³⁹Cl in the d3/2–f7/2 shell model with a surface delta force

³⁹Cl is modelled as one proton and six neutrons outside an inert ³²S core, in the finite basis of the orbits 0d3/2 and 0f7/2 at ε = 0 and 2.9 MeV. They interact only through the surface delta force −4πA δ(Ω₁₂), with all radial integrals set to 1 and A = 0.6 MeV. Bound the ground-state energy E, the lowest of 1,036 levels.

Bounds are rounded outwards (lower ones down, upper ones up). Gaps come from the printed numbers.

Diagonal elements of the interaction V, in MeV:
d3/2–d3/2, J = 0…3: −1.20, −0.72, −0.24, −0.72
d3/2–f7/2, J = 2…5: −2.06, −0.69, −0.46, −0.87 (T = 0) and 0, −0.23, 0, −0.73 (T = 1)
f7/2–f7/2, J = 0…7: −2.40, −1.26, −0.57, −0.59, −0.28, −0.56, −0.14, −0.98
Between J = 0 pairs in d3/2, f7/2, V ≈ [−1.20, −1.70; −1.70, −2.40].

Average over all determinants of protons (d3/2)¹, neutrons (d3/2)⁴ (f7/2)². Pair counts times means of the unrounded V, isospin 0 then 1, are 2.5·(−0.720) + 7.5·(−0.400) for d3/2–d3/2, 1·(−0.900) + 9·(−0.300) for d3/2–f7/2 and 1·(−0.343) for f7/2–f7/2. With Σε = 5.8, this centroid gives E ≤ −2.94.

H is the sum over 21 pairs of V + (ε₁ + ε₂)/6, whose lowest eigenvalues, with their (J, T), are at least −3.018 (0⁺, 1), −1.574 (2⁻, 0), −1.361 (1⁺, 0) and −0.789 (3⁺, 0). So E ≥ 21·(−3.018) ≥ −63.38. By Sasaki's bound one pair state holds at most (7 − 1)/2 = 3 pairs, so filling the multiplets gives E ≥ 9·(−3.018) + 12·(−1.574) ≥ −46.05.

Minimizing ⟨H⟩ over two-body density matrices that obey necessary conditions gives a lower bound. Coupled to good angular momentum, the matrix has 24 entries, with ⟨T²⟩ ≥ 35/4. D, Q and G require ⟨O†O⟩ ≥ 0 for O = aa, a†a† and a†a, and T1 and T2 require ⟨O†O + OO†⟩ ≥ 0 for a†a†a† and a†a†a, in blocks labelled by the rank, parity and isospin of O. Where a row's optimum clearly violates a block not yet imposed, one is named. The last row gives up isospin averaging, to fix exactly Z = 1 valence proton.
conditions | blocks, largest size | E ≥ | gap | violated eigenvalue | time
D | 16, 2 | −63.38 | 1754% | G(1⁺, 0): −2.0 | 10 ms
DQ | 32, 2 | −63.38 | 1754% | G(1⁺, 0): −2.0 | 30 ms
DG | 40, 2 | −9.28 | 94% | T2(3/2⁺, 1/2): −0.13 | 20 ms
DQG | 56, 2 | −9.28 | 94% | T2(3/2⁺, 1/2): −0.13 | 30 ms
+T1 | 89, 7 | −9.19 | 92% | T2(3/2⁺, 1/2): −0.14 | 60 ms
+T2 | 128, 20 | −8.26 | 63% | – | 0.2 s
+sharp Z | 142, 40 | −6.35 | 4.6% | – | 1 s
From above, Hartree–Fock (0.1 s) gives −3.97 and diagonalization in the better parity sector (515 states, 30 ms) gives −6.20. So −6.35 ≤ E ≤ −6.20 MeV, with the lower bound from the +sharp Z row, whose own certificate isn't printed. Gaps to that upper bound are shares of 3.26 MeV, the trial state's gain below the centroid.

In the trial state, the DQG certificate's squares make up its gap of 3.08 MeV (G 69%, D 31%). Of its 24 G blocks, these matter most. Listed, from unrounded values, are the lowest eigenvalue at the DQ optimum, the MeV lost if the block is dropped, its squares' value in the trial state, and the main transitions in its leading square.
block | eigenvalue | loss | value | transitions
(2⁻, 0) | −1.53 | 3.6 | 0.28 | 89% f7/2→d3/2, 11% d3/2→f7/2
(1⁺, 0) | −2.04 | 3.2 | 0.47 | 100% f7/2→f7/2
(3⁺, 0) | −2.04 | 1.7 | 0.65 | 62% f7/2→f7/2, 38% d3/2→d3/2
(4⁻, 0) | −1.53 | 0.81 | 0.09 | 97% f7/2→d3/2
(5⁻, 0) | −1.53 | 0.52 | 0.16 | 83% f7/2→d3/2, 17% d3/2→f7/2
(2⁺, 0) | 1.64 | 0.45 | 0.39 | 95% d3/2→d3/2, 5% f7/2→f7/2
(5⁺, 0) | −1.17 | 0.26 | 0.05 | 100% f7/2→f7/2
(3⁻, 0) | −1.53 | 0.12 | 0.04 | 90% f7/2→d3/2, 10% d3/2→f7/2

The orbits' occupations (uncertified), and the number of pairs in the fullest J = 0 isotriplet, with I the total spin:
optimum | d3/2 | f7/2 | pairs | ⟨I²⟩
DQ | 3.26 | 3.74 | 21.00 | −355.7
DQG | 4.61 | 2.39 | 2.10 | 0.0
+T1 | 4.48 | 2.52 | 2.21 | 0.0
+T2 | 4.84 | 2.16 | 2.08 | 0.5
Hartree–Fock | 5.00 | 2.00 | 1.25 | 10.8
diagonalization | 4.64 | 2.36 | 1.62 | 3.8
The +T2 optimum is still no state, as an odd number of nucleons has ⟨I²⟩ ≥ 3/4.

Neighbouring nuclei, with the same H, have these two lower bounds and upper bound:
nucleus | DQG | +T2, proton number fixed exactly | E ≤
³⁷Cl | −7.90 | −6.14 | −5.95
³⁸Cl | −9.02 | −6.31 | −4.95
³⁹Cl | −9.28 | −6.35 | −6.20
⁴⁰Cl | −9.47 | −6.33 | −4.94
⁴¹Cl | −9.62 | −6.27 | −6.18
Removing a neutron from ³⁹Cl changes E by −0.11 to 1.40 MeV. E(³⁸Cl) + E(⁴⁰Cl) − 2E(³⁹Cl) is between −0.24 and 2.81, which leaves its sign open.